The anatomy of a DQG certificate for cis-hex-3-ene-1,5-diyne (C₆H₄) with C1–C2 at 2 Å, (8e, 8o)

The model geometry is planar C2v, with these bond lengths in Å: C1–C2, C5–C6 1.20; C2–C3, C4–C5 1.41; C3–C4 1.33; C1–H1, C6–H4 1.05; C3–H2, C4–H3 1.09. Angles: C2–C1–H1 180°, C1–C2–C3 180°, C4–C5–C6 180°, C5–C6–H4 180°, H2–C3–C4 121°, C2–C3–C4 124°. Dihedral: C2–C3–C4–C5 0°. From there C1–C2 is set to 2 Å, the pieces moving rigidly. H is the Coulomb Hamiltonian of 8 electrons in the 8 natural orbitals of a ¹A′ CASSCF/6-31G solution, with 16 inner orbitals (14 a′, 2 a″) kept full. This finite model is defined by its integrals in double precision, and its lower bounds say nothing about the continuum.

Orbitals (Cs labels; main atomic weights):
1 (a′): σ(C1–H1); H1 1s 40%, C1 2s 37%
2 (a′): σ(C1–C2); C1/C2 2s 46%, C2 2p 27%
3 (a″): π(C1–C2); C1 2p 50%, C2 2p 43%
4 (a′): in-plane π(C1–C2); C1 2p 51%, C2 2p 48%
5 (a′): in-plane π*(C1–C2); C1 2p 49%, C2 2p 49%
6 (a″): π*(C1–C2); C1 2p 50%, C2 2p 43%
7 (a′): σ*(C1–C2); C1 2s 27%, C2 2s 26%, C1 2p 21%
8 (a′): σ*(C1–H1); H1 1s 54%, C1 2p 30%

The determinant Φ with occupations |22220000⟩ lies at −228.8439 hartree. E is H's lowest singlet eigenvalue, in millihartree (mEh) from there, and −E will be called the correlation energy. Which spin and symmetry blocks of the D, Q and G conditions carry the lower bound, and which squares hold its slack?

Energy bounds are rounded outwards (lower ones down, upper ones up). The gaps and percentages that follow come from the printed numbers, except the channels' shares in Φ and Ψ, which are rounded to add up to 100%.

⟨H⟩ is linear in the one- and two-electron density matrices (the moments), so its minimum under conditions that every state obeys is a lower bound, here certified in interval arithmetic. The minimizing moments are called the optimum. With annihilators a, occupations n = a†a and their total N, ⟨B†B⟩ ≥ 0 for any linear combination B of monomials aa (D), a†a† (Q) or a†a (G). For aaa (T1) or a†aa (T2), the three-electron terms cancel in ⟨B†B + BB†⟩ ≥ 0. T2′ is ⟨B†B + CC†⟩ ≥ 0, where C is of type a†aa and B adds single annihilators to it. The moments are spin-invariant, and obey the sum rules ⟨X(N − 8)⟩ = ⟨XS_z⟩ = 0 for X = 1 or a†a. So the 8 electrons form 10 singlet and 18 triplet pairs, as do the 8 holes. The singlet operators are P(p,q) = (a_p↑a_q↓ + a_q↑a_p↓)/√2, P(p,p) = a_p↑a_p↓ and C(p,q) = (a†_p↑a_q↑ + a†_p↓a_q↓)/√2, and the triplets are represented by R(p,q) = a_p↑a_q↑ and M(p,q) = a†_p↑a_q↓. Each condition thus splits into a singlet and a triplet channel, which are matrices with a row for each operator.

Full CI (924 ¹A′ functions) gives a state Ψ with the leading weights |22220000⟩ 0.508, |22202000⟩ 0.102, |22111100⟩ 0.101, |22020200⟩ 0.099, |21211010⟩ 0.037, |21120110⟩ 0.035 and occupations 1.978, 1.819, 1.521, 1.510, 0.484, 0.474, 0.194, 0.019. With such a weight, Φ may lie well above the Hartree–Fock determinant, which would make relative gaps look smaller. Ψ proves E ≤ −312.24 and is numerically exact, so a lower bound's gap to that is its own slack. DQG gives E ≥ −339.7 in 0.4 s, a gap of 27.46 mEh, or 8.8% of the correlation energy.

The multipliers found write H − L = Σ w B†B, with L the bound and w ≥ 0 in mEh, up to the sum rules and the spin average. So in Φ the squares add up to −L = 339.7 mEh. These are the largest, with the leading terms of each normalized B (all such details are uncertified).
block | terms of B that annihilate Φ | its other terms | w | ⟨B†B⟩ in Φ | product
G singlet A′ | 0.40 C(2,7) + 0.38 C(8,8) + 0.37 C(4,5) + … | 0.37 C(1,1) + 0.25 C(5,4) + 0.24 C(6,3) − 0.16 C(2,2) + 0.15 C(7,2) + … | 1199 | 0.15 | 180
G singlet A′ | 0.59 C(1,8) − 0.35 C(2,8) − 0.31 C(7,8) + … | 0.27 C(1,1) − 0.18 C(2,2) − 0.12 C(6,3) − 0.12 C(5,4) − 0.10 C(7,2) + … | 640 | 0.048 | 30.7
D singlet A′ | 0.54 P(8,8) + 0.48 P(7,7) + 0.41 P(5,5) + … | 0.24 P(4,4) + 0.23 P(3,3) + 0.12 P(2,2) + 0.08 P(1,1) | 138 | 0.13 | 17.9
Q singlet A′ | 0.73 P†(1,1) + 0.36 P†(2,2) + 0.27 P†(1,2) + … | 0.13 P†(5,5) + 0.13 P†(6,6) + 0.12 P†(7,7) + 0.07 P†(8,8) + … | 255 | 0.050 | 12.8
That is 71% of the sum.

In Ψ they add up to the gap, and the bound would be exact if every B annihilated Ψ. These are the largest there.
block | terms of B that annihilate Φ | its other terms | w | ⟨B†B⟩ in Ψ | product
G singlet A′ | 0.40 C(2,7) + 0.38 C(8,8) + 0.37 C(4,5) + … | 0.37 C(1,1) + 0.25 C(5,4) + 0.24 C(6,3) − 0.16 C(2,2) + 0.15 C(7,2) + … | 1199 | 0.0024 | 2.88
Q triplet A′ | 0.88 R†(2,7) − 0.35 R†(1,7) + 0.20 R†(1,8) + … | none above 0.01 | 114 | 0.021 | 2.39
G triplet A′ | 0.59 M(2,2) − 0.37 M(7,7) + 0.35 M(4,4) + … | −0.02 M(6,3) − 0.02 M(5,4) + … | 172 | 0.011 | 1.89
G singlet A′ | 0.59 C(1,8) − 0.35 C(2,8) − 0.31 C(7,8) + … | 0.27 C(1,1) − 0.18 C(2,2) − 0.12 C(6,3) − 0.12 C(5,4) − 0.10 C(7,2) + … | 640 | 0.0024 | 1.54
That is 32% of the sum.

Each channel's share of those two sums, over all its squares before rounding, and the bound without it:
channel | rows | in Φ | in Ψ | E ≥ without it | factor on the gap
D singlet | 36 | 16% | 11% | −346.9 | ×1.26
D triplet | 28 | < 1% | 4% | −340.2 | ×1.02
Q singlet | 36 | 10% | 13% | −356.3 | ×1.60
Q triplet | 28 | < 1% | 8% | −340.3 | ×1.02
G singlet | 64 | 68% | 47% | −1630 | ×48.0
G triplet | 64 | 6% | 17% | −356.7 | ×1.62

Without the G singlet, the optimum violates G, for example on orbitals 3 [π(C1–C2)], 4 [in-plane π(C1–C2)], 5 [in-plane π*(C1–C2)] and 6 [π*(C1–C2)]. Take B₁ = a†₅↑a₄↑, B₂ = a†₃↑a₆↑ and B₃ = a†₃↓a₆↓.
rounded mean of | Ψ | optimum
B₁†B₁ = n₄↑(1−n₅↑) = n₄↑ − n₄↑n₅↑ | 0.706 | 0.540
B₂†B₂ = (1−n₃↑)n₆↑ = n₆↑ − n₃↑n₆↑ | 0.188 | 0.305
B₃†B₃ = (1−n₃↓)n₆↓ = n₆↓ − n₃↓n₆↓ | 0.188 | 0.305
B₁†B₂ = a†₄↑a₅↑a†₃↑a₆↑ = −a†₃↑a†₄↑a₆↑a₅↑ | 0.052 | −0.495
B₁†B₃ = a†₄↑a₅↑a†₃↓a₆↓ = −a†₃↓a†₄↑a₆↓a₅↑ | −0.130 | −0.474
B₂†B₃ = a†₆↑a₃↑a†₃↓a₆↓ = −a†₃↓a†₆↑a₆↓a₃↑ | −0.018 | −0.028
For B = B₁ + B₂ + B₃, the last column gives ⟨B†B⟩ = 0.540 + 0.305 + 0.305 − 2×0.495 − 2×0.474 − 2×0.028 = −0.844, against 0.890 in Ψ.

Without the G triplet, the optimum violates G, for example on orbitals 3 [π(C1–C2)] and 4 [in-plane π(C1–C2)]. Take B₁ = a†₄↑a₄↓ and B₂ = a†₃↑a₃↓.
rounded mean of | Ψ | optimum
B₁†B₁ = (1−n₄↑)n₄↓ = n₄↓ − n₄↑n₄↓ | 0.081 | 0.019
B₂†B₂ = (1−n₃↑)n₃↓ = n₃↓ − n₃↑n₃↓ | 0.080 | 0.017
B₁†B₂ = a†₄↓a₄↑a†₃↑a₃↓ = a†₃↑a†₄↓a₄↑a₃↓ | −0.048 | −0.041
In the last column the cross term's size exceeds the Cauchy–Schwarz limit √(0.019×0.017) = 0.018. For B = B₁ + B₂, ⟨B†B⟩ = 0.019 + 0.017 − 2×0.041 = −0.046, against 0.065 in Ψ.

Without the Q singlet, the optimum violates Q, for example on orbitals 3 [π(C1–C2)], 4 [in-plane π(C1–C2)] and 5 [in-plane π*(C1–C2)]. Take B₁ = a†₅↑a†₅↓, B₂ = a†₃↑a†₃↓ and B₃ = a†₄↑a†₄↓.
rounded mean of | Ψ | optimum
B₁†B₁ = (1−n₅↑)(1−n₅↓) = 1 − n₅↑ − n₅↓ + n₅↑n₅↓ | 0.677 | 0.684
B₂†B₂ = (1−n₃↑)(1−n₃↓) = 1 − n₃↑ − n₃↓ + n₃↑n₃↓ | 0.160 | 0.111
B₃†B₃ = (1−n₄↑)(1−n₄↓) = 1 − n₄↑ − n₄↓ + n₄↑n₄↓ | 0.164 | 0.111
B₁†B₂ = a₅↓a₅↑a†₃↑a†₃↓ = a†₃↑a†₃↓a₅↓a₅↑ | −0.012 | 0.042
B₁†B₃ = a₅↓a₅↑a†₄↑a†₄↓ = a†₄↑a†₄↓a₅↓a₅↑ | −0.326 | −0.284
B₂†B₃ = a₃↓a₃↑a†₄↑a†₄↓ = a†₄↑a†₄↓a₃↓a₃↑ | 0.010 | −0.107
For B = B₁ + B₂ + 2B₃, the last column gives ⟨B†B⟩ = 0.684 + 0.111 + 4×0.111 + 2×0.042 − 4×0.284 − 4×0.107 = −0.241, against 0.205 in Ψ.

Without the D singlet, the optimum violates D, for example on orbitals 4 [in-plane π(C1–C2)] and 5 [in-plane π*(C1–C2)]. Take B₁ = a₄↓a₄↑ and B₂ = a₅↓a₅↑.
rounded mean of | Ψ | optimum
B₁†B₁ = n₄↑n₄↓ | 0.674 | 0.656
B₂†B₂ = n₅↑n₅↓ | 0.161 | 0.099
B₁†B₂ = a†₄↑a†₄↓a₅↓a₅↑ | −0.326 | −0.300
In the last column the cross term's size exceeds the Cauchy–Schwarz limit √(0.656×0.099) = 0.255. For B = B₁ + 2B₂, ⟨B†B⟩ = 0.656 + 4×0.099 − 4×0.300 = −0.148, against 0.014 in Ψ.

Dropping a single symmetry block of G gives these lower bounds, and factors on the gap.
symmetry | rows | singlet | triplet
A′ | 40 | −1629 (×48.0) | −356.6 (×1.62)
A″ | 24 | −354.7 (×1.55) | −339.7 (×1.00)

Adding three-index channels to DQG, one at a time:
added | rows | E ≥ | gap closed | seconds
T1 doublet | 168 | −325.10 | 53% | 0.6
T1 quartet | 56 | −337.1 | 9.5% | 0.3
T2′ doublet | 520 | −316.21 | 86% | 3.7
T2′ quartet | 224 | −329.70 | 36% | 0.7
all four | 968 | −316.20 | 86% | 5.9